Lehmann's bounds on two ¹Σ⁺ levels of two electrons on charges 1/2, 3/2, 1/2 and 1/2 (line, R = 2.5 bohr)

Two electrons move in the continuum around fixed point charges: X(1), X(2), X(3) and X(4) lie on a line in that order, with spacing R, where R = 2.5. In atomic units Ĥ = h₁ + h₂ + 1/r₁₂, with h = −∇²/2 − (1/2)/r_X(1) − (3/2)/r_X(2) − (1/2)/r_X(3) − (1/2)/r_X(4). Energies omit the Coulomb energy among the centres, (1/4)/2.5 + 2·(3/4)/2.5 + (1/4)/5 + (3/4)/5 + (1/4)/7.5 ≈ 0.933. The point group is C∞v, of whose rotations about the z axis only multiples of 45° are used to sort the states. In the sector ¹Σ⁺ (totally symmetric), the levels are E₀ ≤ E₁ ≤ …, with each multiplet counted once. Enclose the lowest few together.

Energy bounds are rounded outwards (lower ones and ρ down, upper ones up), and certified gaps are rounded up. The height above E₀ and its percentage come from the printed bounds.

The states of h below −0.209 are counted by the eigenvalues above 1 of its Birman–Schwinger kernel. Expanding that in 1540 Sturmians, with a bound on the rest, shows that eigenvalue number 31 is at most 0.982, so there are only 30: 10×σ + 6×π + 3×δ + φ. Gaussian orbitals |i⟩ approximate those, and 5×σ + 3×π + δ more allow for correlation. Bounds on their residuals prove h ≥ Σ eᵢ|i⟩⟨i| − 0.209(1 − P), where P projects on all 43. These are the main ones used below, with their radius about the centre of charge, their mean inverse distance from each kind of centre (which shows where they sit) and their e:

orbital | √⟨r²⟩ | ⟨1/r_X(1)⟩ | ⟨1/r_X(2)⟩ | ⟨1/r_X(3)⟩ | ⟨1/r_X(4)⟩ | e
1σ | 1.41 | 0.40 | 1.50 | 0.41 | 0.20 | −1.6277
2σ | 2.68 | 0.30 | 0.43 | 0.69 | 0.36 | −0.8750
3σ | 3.65 | 0.60 | 0.47 | 0.28 | 0.22 | −0.7269
4σ | 4.2 | 0.19 | 0.34 | 0.34 | 0.50 | −0.5503
5σ | 4.7 | 0.28 | 0.27 | 0.36 | 0.24 | −0.4658
6σ | 6.7 | 0.28 | 0.25 | 0.16 | 0.13 | −0.3581
7σ | 6.0 | 0.21 | 0.20 | 0.21 | 0.25 | −0.3281

Without repulsion a configuration has its bare energy, the sum of its e. A state with an electron outside P is only known to lie above −1.6277 − 0.209 = −1.8367, a ceiling on every bound from these orbitals. Bazley's projection restores part of the repulsion: by Cauchy–Schwarz, 1/r₁₂ is at least the operator that is (Q r₁₂ Q)⁻¹ on a set Q of configurations and 0 elsewhere, so that replacement lowers every level.

Alone in Q, a configuration is lifted by 1/⟨r₁₂⟩, which is less than its true ⟨1/r₁₂⟩, while the others stay at their bare energies. The lowest few are:

sector | configuration | bare | ⟨r₁₂⟩ | bare + 1/⟨r₁₂⟩ | ⟨1/r₁₂⟩
¹Σ⁺ | (1σ)² | −1.6277 − 1.6277 = −3.2554 | 1.461 | −2.57 | 0.935
¹Σ⁺ | 1σ 2σ | −1.6277 − 0.8750 = −2.5027 | 2.910 | −2.16 | 0.449
¹Σ⁺ | 1σ 3σ | −1.6277 − 0.7269 = −2.3546 | 3.192 | −2.04 | 0.446
¹Σ⁺ | 1σ 4σ | −1.6277 − 0.5503 = −2.1780 | 4.453 | −1.95 | 0.320
¹Σ⁺ | 1σ 5σ | −1.6277 − 0.4658 = −2.0935 | 4.573 | −1.87 | 0.277
¹Σ⁺ | 1σ 6σ | −1.6277 − 0.3581 = −1.9858 | 5.911 | −1.82 | 0.239
¹Σ⁺ | 1σ 7σ | −1.6277 − 0.3281 = −1.9558 | 5.952 | −1.79 | 0.203

That projection supplies a ρ ≤ Eₙ. Take the lowest n Ritz functions ψ of K correlated Gaussians, with upper bounds λ and residuals r = (Ĥ − λ)ψ. If their matrix of (Ĥ − x)(Ĥ − ρ) has k negative eigenvalues, then at least k levels lie between x and ρ, so Eₙ₋ₖ > x. That is Lehmann's bound. Even with half its kinetic energy, h is certified to stay above −3.1. So with T the electrons' kinetic energy and any s > 0, Ĥ + c ≥ (T + s)/2 for c = 6.2 + s/2. Dividing the product by Ĥ + c gives a weighted bound, in which (ρ + c)μ takes the place of ‖r‖² when x is near λ, for a certified μ ≥ 2⟨r|(T + s)⁻¹|r⟩. For comparison, "one by one" estimates the gap from applying that to single functions from the top down, each taking as its ρ the better of the result for the level above and Bazley's bound on it.

¹Σ⁺ has 15·16/2 (σ⊗σ) + 9·10/2 (π⊗π) + 4·5/2 (δ⊗δ) + 1·2/2 (φ⊗φ) = 176 configurations. With Q made from the lowest orbitals:

orbitals | size of Q | E₀ ≥ | E₁ ≥ | E₂ ≥
1 | 1 | −2.5710 | −2.5027 | −2.3546
2 | 3 | −2.5686 | −2.3546 | −2.1780
3 | 6 | −2.5584 | −2.1780 | −2.1532
5 | 7 | −2.5558 | −2.1780 | −2.1531
7 | 16 | −2.5507 | −2.1528 | −2.0036
13 | 22 | −2.5491 | −2.1520 | −2.0029
18 | 47 | −2.5455 | −2.1513 | −2.0006
30 | 83 | −2.5437 | −2.1504 | −1.9990
35 | 126 | −2.5377 | −2.1487 | −1.9970
43 | 176 | −2.5066 | −2.1425 | −1.9862

Take n = 2, ρ = −1.987, s = 2 and c = 7.2. In brackets is each Ritz value's gap to its weighted lower bound, with both rounded outwards:

K | λ₀ | λ₁ | seconds
8 | −2.442 (0.862) | −2.108 (0.787) | 0.5
16 | −2.463 (0.250) | −2.123 (0.471) | 1
32 | −2.468 (0.034) | −2.132 (0.170) | 2.1
64 | −2.4693 (0.0051) | −2.1341 (0.0284) | 5.1
128 | −2.46955 (0.00057) | −2.1345 (0.0033) | 17
256 | −2.469572 (0.000065) | −2.13457 (0.00041) | 62

At K = 256, the certified gaps compare with the estimates from the matrix's diagonal alone:

level | ‖r‖²/(ρ − λ) | unweighted gap | μ(ρ + c)/(ρ − λ) | weighted gap | one by one
E₀ | 0.0323/0.482572 ≈ 0.067 | 0.068 | 5.95×10⁻⁶·5.213/0.482572 ≈ 6.4×10⁻⁵ | 0.000065 | 9.0×10⁻⁵
E₁ | 0.0438/0.14757 ≈ 0.30 | 0.30 | 1.14×10⁻⁵·5.213/0.14757 ≈ 0.00040 | 0.00041 | 0.00040

level | leading configurations (uncertified) | best enclosure | height above E₀
E₀ | (1σ)² 85%, 1σ 3σ 8% | [−2.469637, −2.469572] | —
E₁ | 1σ 2σ 74%, 1σ 4σ 16% | [−2.13498, −2.13457] | [0.334592, 0.335067] (±0.071%)